Sum-rule bounds on the π polarizability of 4-fluoroaniline

4-Fluoroaniline, C₆H₆FN, is the planar ring C(NH₂)–CH–CH–C(F)–CH–CH, numbered 1 to 6 in that order, with N7 on C1 and F8 on C4. The ring atoms lie on a circle in the yz plane, with z pointing from its centre to C1 and numbers increasing from +z towards +y, and outside bonds are radial (120° angles within substituents). Its bonds, and their symmetric copies, are C1–C2 = 1.41, C2–C3 = 1.40, C3–C4 = 1.39, C1–N7 = 1.38, C4–F8 = 1.35, N–H = 1.01 and C–H = 1.09 Å. Ĥ is the Coulomb Hamiltonian of 10 π electrons (48 more are frozen) in 8 orbitals: π₁² π₂² π₃² π₄² π₅² of Hartree–Fock (RHF) in cc-pVDZ, and the 3 virtual π combinations closest to the STO-3G space. Its rounded integrals define a finite-basis problem, not the continuum one. Energies are in Eh, with totals counted from E(RHF) = −384.607 Eh. The Fock levels are π₁ −0.674 (85% on F8), π₂ −0.534, π₃ −0.443 (41% on N7), π₄ −0.345 (26% each on C2 and C6), π₅ −0.283 (24% on C4), π₆ 0.229 (26% each on C3 and C5), π₇ 0.255 (34% on C1) and π₈ 0.464 (20% on C1). Percentages are uncertified weights of orbitals on atoms and, below, of vectors in excitations i → a of the RHF determinant (only the largest are listed).

ψ is the lowest of 616 ¹A₁ states (in C₂v). An excited state n, at ω above it, has strength s = |⟨n|Z|ψ⟩|², where Z sums the electrons' coordinates. Bound α_zz = 2Σs/ω, and likewise α_yy, in atomic units, from the sums m_k = Σsωᵏ, which are expectation values in ψ, and a sharp floor under ω. Bounds are rounded outwards. Widths are taken from the printed bounds; other table entries, intermediate steps and diagnostics use unrounded values.

Z takes ψ into 615 excited ¹A₁ states, as 53% π₅ → π₇ and 34% π₄ → π₆. The lowest (72% π₅ → π₇) has ω ≥ Δ = 0.344. Both ψ and Δ come from an untimed diagonalization, and are then verified. The sums are m₀ = 6.07981, m₁ = 2.46185, m₂ = 1.03654 and m₃ = 0.466767. Putting every ω at Δ gives Unsöld's α_zz ≤ 2m₀/Δ = 12.160/0.344 ≈ 35.4. The mean is a₁ = m₁/m₀ = 0.40492, so by convexity α_zz ≥ 12.160/0.40492 ≈ 30.0. With the variance b₁² = m₂/m₀ − a₁² ≈ 0.00653, the worst case is a 2×2 matrix with elements a₁, b₁ and a* that has one level at Δ. That needs a* = 0.344 + 0.00653/(0.40492 − 0.344) ≈ 0.451, so α_zz ≤ 12.160/(0.40492 − 0.00653/0.4511) ≈ 31.2. From m₃ the true element is a₂ ≈ 0.7806, and 12.160/(0.40492 − 0.00653/0.7806) ≈ 30.66 is a lower bound again. In general the sums through m_2k fix k Lanczos steps, and α_zz = 2m₀/(a₁ − b₁²/(a₂ − b₂²/…)). As the derivatives of 1/ω alternate in sign, this is too low when cut off after a_k (Gauss), and too high when closed by the a* that puts a pole at Δ (Radau):
k | a_k | b_k | a* | α_zz ≥ | ≤ | width/middle
1 | 0.4049 | 0.08079 | 0.4511 | 30.0 | 31.2 | 3.9%
2 | 0.7806 | 0.2813 | 0.5842 | 30.66 | 30.80 | 0.46%
3 | 1.039 | 0.5133 | 0.9234 | 30.732 | 30.764 | 0.10%
4 | 1.331 | 0.5786 | 1.165 | 30.7517 | 30.7588 | 0.023%

The 4 steps take 3 ms. At k = 2, Gauss puts the rounded strengths 5.832 at 0.388 and 0.247 at 0.797, and Radau 2.589 at 0.344, 3.413 at 0.438 and 0.078 at 0.988. The uncertified spectrum's main lines are 1.62 at 0.344 (72% π₅ → π₇), 0.416 at 0.376 (25% π₅ → π₈) and 3.52 at 0.407 (80% π₄ → π₆). Radau's pole at Δ gives 49% of its bound, and the real level 31% of α_zz. The upper side has 31% of the unrounded slack. The oscillator strengths sum to 2m₁ = 4.92, against 10 active electrons.

Y takes ψ into 560 excited ¹B₂ states, as 44% π₅ → π₆, 39% π₄ → π₇ and 6.2% π₃ → π₆. The lowest (51% π₅ → π₆) has ω ≥ Δ = 0.235. Here m₀ = 4.431, so α_yy ≤ 8.863/0.235 ≈ 37.8, and then:
k | a_k | b_k | a* | α_yy ≥ | ≤ | width/middle
1 | 0.4320 | 0.08716 | 0.2736 | 20.5 | 22.0 | 7.1%
2 | 0.7312 | 0.3363 | 0.4822 | 21.01 | 21.27 | 1.2%
3 | 0.7791 | 0.4356 | 0.8740 | 21.148 | 21.218 | 0.33%
4 | 1.276 | 0.5307 | 0.9356 | 21.189 | 21.208 | 0.090%

By each table's last row, the difference α_zz − α_yy lies in [9.5437, 9.5698], and its sign is settled at k = 1. At a frequency ν < 0.344, 2/ω becomes 1/(ω − ν) + 1/(ω + ν). At k = 4, the ν² coefficient of α_zz lies in [205.08, 205.92], and α_zz(ν) in:
ν | k = 1 | k = 2 | k = 4
0.1 | [31.9, 33.6] | [32.80, 33.05] | [32.954, 32.974]
0.21 | [41.0, 46.3] | [43.1, 44.5] | [43.78, 43.99]
0.31 | [72.5, 133.6] | [83.5, 111.6] | [91.4, 102.7]